Shooting with a truncated series for a quadratic-plus-sextic potential in three dimensions

(a) A particle in three dimensions has H = −∇² + V with V = r⁶/4 + r²/2 (ħ²/2m = 1). E₀ is its lowest energy. Enclose E₀ with a few terms of a Taylor series.
(b) As in (a), with V = r⁶ + r²/2.

(a) The ground state has no node, so work among radial states. Here ∇²ψ = ψ″ + 2ψ′/r, with weight r².

Solve (H − E)Pφ = 0 by a series P = Σcₙrⁿ with c₀ = 1, and cut it off, leaving (H − E)Pφ = Rφ. If P > 0 and R ≥ 0, Barta's inequality gives E₀ ≥ E. If R ≤ 0 up to a first zero of P, then Pφ cut off there is a trial state, and E₀ ≤ E.

With E = 3 and φ = e^(−r²), n(n + 1)cₙ = (4n − 5)cₙ₋₂ − (7/2)cₙ₋₄ + (1/4)cₙ₋₈. So c₂ = 3/6 = 1/2 and c₄ = (11/2 − 7/2)/20 = 1/10. Stopping there,
  P = r⁴/10 + r²/2 + 1 > 0
  R = r¹⁰/40 + r⁸/8 − r⁶/10 + 3r⁴/20 = (1/60)r⁴(r² − 3)² + r¹⁰/40 + 13r⁸/120 ≥ 0
so E₀ ≥ 3.

With E = 4 and φ = e^(−3r²/4), n(n + 1)cₙ = (3n − 11/2)cₙ₋₂ − (7/4)cₙ₋₄ + (1/4)cₙ₋₈. So c₂ = (1/2)/6 = 1/12 and c₄ = (13/24 − 7/4)/20 = −29/480. Stopping there,
  P(3) = 1 + 3/4 − 783/160 < 0
  −R = 29r¹⁰/1920 − r⁸/48 − 683r⁶/1920 + 173r⁴/192 = (29/1920)r⁶(r² − 3)² + (67/960)r⁴(r² − 236/67)² + 753r⁴/21440 ≥ 0 up to r = 3
so E₀ ≤ 4.

So 3.00 ≤ E₀ ≤ 4.00, a gap of 28% of the zero-point energy. Numerically (uncertified) E₀ ≈ 3.559. On the same scale the lower bound misses it by 16%, and the upper by 12%.

(b) With E = 4 and φ = e^(−3r²/2), n(n + 1)cₙ = (6n − 7)cₙ₋₂ − (17/2)cₙ₋₄ + cₙ₋₈. So c₂ = 5/6 and c₄ = (85/6 − 17/2)/20 = 17/60. Stopping there,
  P = 17r⁴/60 + 5r²/6 + 1 > 0
  R = 17r¹⁰/60 + 5r⁸/6 − 169r⁶/120 + 17r⁴/15 = r⁴(r² − 1)²(17r²/60 + 17/15) + 4r⁸/15 + 23r⁶/40 ≥ 0
so E₀ ≥ 4.

With E = 9/2 and φ = e^(−3r²/4), n(n + 1)cₙ = (3n − 6)cₙ₋₂ − (7/4)cₙ₋₄ + cₙ₋₈. So c₂ = 0/6 = 0, c₄ = (−7/4)/20 = −7/80, c₆ = (−21/20)/42 = −1/40 and c₈ = (−9/20 + 49/320 + 1)/72 = 5/512. Stopping there,
  P = 5r⁸/512 − r⁶/40 − 7r⁴/80 + 1 = (r² − 4)²(5r⁴/512 + 17r²/320 + 1/800) + (9/50)(r² − 7/3)² > 0
  R = 5r¹⁴/512 − r¹²/40 − 1071r¹⁰/10240 + 89r⁸/320 = r⁸(r² − 3)²(5r²/512 + 1097/40960) + (279/40960)r⁸(r² − 7/3)² ≥ 0
so E₀ ≥ 9/2 = 4.5.

With E = 5 and φ = e^(−5r²/4), n(n + 1)cₙ = (5n − 15/2)cₙ₋₂ − (23/4)cₙ₋₄ + cₙ₋₈. So c₂ = (5/2)/6 = 5/12, c₄ = (125/24 − 23/4)/20 = −13/480 and c₆ = (−39/64 − 115/48)/42 = −577/8064. Stopping there,
  P(2) = 1 + 5/3 − 13/30 − 577/126 < 0
  −R = 577r¹²/8064 + 13r¹⁰/480 − 26711r⁸/32256 + 94327r⁶/80640 = r⁶(r² − 2)²(577r²/8064 + 2843/10080) + r¹⁰/32 + 2237r⁸/161280 + 1117r⁶/26880 ≥ 0 up to r = 2
so E₀ ≤ 5.

So 4.50 ≤ E₀ ≤ 5.00, a gap of 11% of the zero-point energy. Numerically (uncertified) E₀ ≈ 4.692. On the same scale the lower bounds 4.00 and 4.50 miss it by 15% and 4.1%, and the upper by 6.6%.